Exact dimer ground states of a spin-(½, ½, 1, 1) chain with two dimers per cell

Each cell n ∈ ℤ has spins aₙ, bₙ, cₙ and dₙ of lengths ½, ½, 1 and 1 (ħ = 1), in that order. With Tₙ = aₙ + bₙ and Uₙ = cₙ + dₙ,

H = D + λV, D = Σₙ [0.5 Tₙ² + 0.5 Uₙ²], V = Σₙ [cₙ·Tₙ + aₙ·Uₙ + 2 aₙ₊₁·Uₙ].

Singlets on these dimers have energy 0. Bracket the range −λ₋ ≤ λ ≤ λ₊ in which no state is lower.

Bounds are rounded outwards (lower ones down, upper ones up), but values after ≈ are rounded to the nearest. Percentages come from the printed bounds.

If C is a spin, or a sum of spins, outside a dimer of total spin T, and has length at most ℓ, then −r T²/2 ≤ C·T ≤ ℓ T²/2, with r = 1 for ℓ = ½ and ℓ + 1 otherwise, the triplet being the worst case. H ≥ 0 as long as each dimer's term in D pays for its terms in λV.

For λ > 0, the terms of V, grouped by dimer, obey cₙ·Tₙ ≥ −2 Tₙ²/2 and (aₙ + aₙ₊₁)·Uₙ + aₙ₊₁·Uₙ ≥ −(2 + 1) Uₙ²/2, so λ₊ ≥ 1/3. H is also the sum of the translates of

0.5 T₂² + 0.325 U₁² + 0.175 U₂² + λ[c₂·T₂ + a₂·U₂ + 2 a₂·U₁],

which on c₁…d₂ first turns negative at |λ| = 0.5422 for total spin 0, 0.4915 for 1, 0.5472 for 2 and 0.7104 for 3 (and no sooner for any other), so λ₊ ≥ 0.491.

Any state with ⟨λV⟩ < 0 wins once |λ| > ⟨D⟩/|⟨V⟩|. Trial states that gained little or nothing are left out. As a product state that repeats every two cells, couple a₁ + b₁ (spin 1) with c₁ to a singlet, so that, for example, ⟨a₁·c₁⟩ = −1; couple d₁ with a₂ to total spin ½, pointing up, so that ⟨d₁·a₂⟩ = −1, ⟨dᶻ₁⟩ = 2/3 and ⟨aᶻ₂⟩ = −1/6; couple b₂ + d₂ (spin 3/2) with c₂ to total spin ½, pointing up, so that ⟨b₂·c₂⟩ = −5/6, ⟨c₂·d₂⟩ = −5/3, ⟨bᶻ₂⟩ = 5/18, ⟨dᶻ₂⟩ = 5/9 and ⟨cᶻ₂⟩ = −1/3. Per cell this has ⟨D⟩ = 109/54 and ⟨V⟩ = −157/54, so λ₊ ≤ 109/157 ≈ 0.6943. The best state of a finite run, with singlets elsewhere, gives λ₊ ≤ 0.5727 on a₁…b₂ (total spin 1), 0.5451 on a₁…d₂ (1) and 0.5349 on a₁…b₃ (1). Matrix-product states of bond dimension χ give λ₊ ≤ 0.8628/1.6220 ≤ 0.532 (χ = 8) and 0.8623/1.6249 ≤ 0.5307 (χ = 16). The shares printed above for c₁…d₂ are rounded, so its optimized bound below is higher. Sharing each term among its copies in a cluster, equally or optimally, gives these lower bounds on λ₊:

best cluster tried of each length | equal shares | optimized | short of 0.5307 by | time
a₁…a₂ | 0.421 | 0.421 | 21% | 0.02 s
c₁…d₂ | 0.444 | 0.492 | 7.3% | 0.03 s
c₁…a₃ | 0.376 | 0.499 | 6.0% | 0.08 s
a₁…d₂ | 0.355 | 0.505 | 4.8% | 0.1 s
a₁…a₃ | 0.421 | 0.507 | 4.5% | 0.5 s
a₁…b₃ | 0.442 | 0.508 | 4.3% | 2 s

So 0.508 ≤ λ₊ ≤ 0.5307. The lower bound comes from the row a₁…b₃, and the upper from the state with χ = 16, by separate certificates that are not printed.

For λ < 0, the terms of −V, grouped by dimer, obey −cₙ·Tₙ ≥ −Tₙ²/2 and −(aₙ + aₙ₊₁)·Uₙ − aₙ₊₁·Uₙ ≥ −(1 + 1/2) Uₙ²/2, so λ₋ ≥ 2/3. H is also the sum of the translates of

0.5 T₂² + 0.35 U₁² + 0.15 U₂² + λ[c₂·T₂ + a₂·U₂ + 2 a₂·U₁],

which on c₁…d₂ first turns negative at |λ| = 0.8295 for total spin 1, 0.7808 for 2, 0.8152 for 3 and 0.8667 for 4 (and no sooner for any other), so λ₋ ≥ 0.78.

As a product state that repeats every cell, point a₁, b₁, c₁, d₁ up. Per cell this has ⟨D⟩ = 4 and ⟨V⟩ = 4, so λ₋ ≤ 1. Finite runs give λ₋ ≤ 0.9205 on a₁…b₂ (total spin 1), 0.8842 on a₁…d₂ (1) and 0.8554 on a₁…b₃ (2). Matrix-product states give λ₋ ≤ 1.2975/1.6299 ≤ 0.7961 (χ = 8) and 1.2797/1.6094 ≤ 0.7952 (χ = 16). The shares printed above for c₁…d₂ are rounded, so its optimized bound below is higher. Clusters give these lower bounds on λ₋:

best cluster tried of each length | equal shares | optimized | short of 0.7952 by | time
a₁…a₂ | 0.763 | 0.763 | 4.0% | 0.02 s
c₁…d₂ | 0.699 | 0.784 | 1.4% | 0.03 s
c₁…a₃ | 0.6569 | 0.784 | 1.4% | 0.06 s
a₁…d₂ | 0.564 | 0.7874 | 0.98% | 0.2 s
a₁…a₃ | 0.763 | 0.7879 | 0.92% | 0.6 s
d₁…a₄ | 0.763 | 0.7879 | 0.92% | 6 s

So 0.7879 ≤ λ₋ ≤ 0.7952. The lower bound comes from the row a₁…a₃, and the upper from the state with χ = 16, by separate certificates that are not printed.